A Delsarte–Yudin test of an eigenspace embedding of the affine polar graph VO⁺(4, 3) as a ground state of 1/r⁴ on S⁴⁷

N = 81 classical particles lie on the unit sphere in ℝ⁴⁸, and r is the chord between two. The energy E sums 1/r⁴ over all 3240 pairs, and E₀ is its minimum. The candidate is the vertices of the affine polar graph VO⁺(4, 3), which is distance-regular with intersection array {32, 18; 1, 12}, projected on the eigenspace −4 of its adjacency matrix and normalized.

Bounds are rounded outwards (lower ones down, upper ones up). Unlike other decimals, differences from a bound (also as percentages) use its printed value.

A vertex has 32, 48 others at graph distances 1, 2. The eigenvalue equation for the inner products t_i at distance i reads 32t₁ = −4, 1 + 13t₁ + 18t₂ = −4t₁, so they are −1/8, 1/16. Their squares sum to 27/16 over all vertices, which confirms the dimension 81/(27/16) = 48.

With t = x·y = 1 − r²/2, a pair has f(t) = 1/(2 − 2t)². The zonal polynomials of S⁴⁷ are P₁ = t, P₂ = (48t² − 1)/47, P₃ = (50t³ − 3t)/47, … Decimals are calculated from unrounded values, and then rounded.
t | partners n | f | P₂ | P₃
−1/8 | 32 | 16/81 | −1/188 | 71/12032
1/16 | 48 | 64/225 | −13/752 | −359/96256
So E/N = ½ Σ n f = 20224/2025. The candidate's structure factors S_k = 1 + Σ n P_k are S₁ = 0, S₂ = 0, S₃ = 6075/6016, so it's a 2-design. Any configuration's S_k are sums of squares, and for h = Σ c_k P_k,
2E/N = 81c₀ − h(1) + Σ n (f − h) + Σ_(k≥1) c_k S_k.
A bound needs h ≤ f and c₁, c₂, … ≥ 0.

Interpolating f at its own −1/8, −1/8, 1/16, 1/16 gives Newton coefficients 16/81, 256/729, 32768/54675, 720896/820125, and h = 218032/820125 + 0.55374 P₁ + (204544/273375) P₂ + 0.82627 P₃. It proves E₀/N ≥ 9.569, and misses the candidate by (c₃S₃)/2 ≈ 0.42.

In an ideal 2-design, the 80 partners would have Σt = −1, Σt² = 11/16. Radau quadrature puts them at −1 and the root of 1264t + 5, that is at −1, −0.004, with weights 0.69, 79.31. Let h touch f nearby. The divided differences of f at −1, 0, 0 are
order 0: 1/16, 1/4, 1/4
order 1: 3/16, 1/2
order 2: 5/16
Newton's products expand as
t + 1 = 1 + P₁
(t + 1)t = 1/48 + P₁ + (47/48) P₂
So h = 197/768 + (1/2) P₁ + (235/768) P₂. The slack f − h = (1/16)(t + 1)t²(7 − 5t)/(1 − t)² is nonnegative on [−1, 1). Hence E₀/N ≥ (81c₀ − h(1))/2 = (81 × 197/768 − 17/16)/2, and
9.857 ≤ E₀/N ≤ 9.988.

These bounds differ by 0.131, which is 18% of the 0.711 saved over random positions. Of the slack, 63.5% comes from t = −1/8 and 36.5% from t = 1/16. The candidate is not a ground state: numerical descent reaches a verified E/N ≤ 9.878, which is below the candidate's E/N by 0.109, or 83% of the gap. So 9.857 ≤ E₀/N ≤ 9.878.

Lower degrees give 9.75 (degree 1, contacts at −0.013).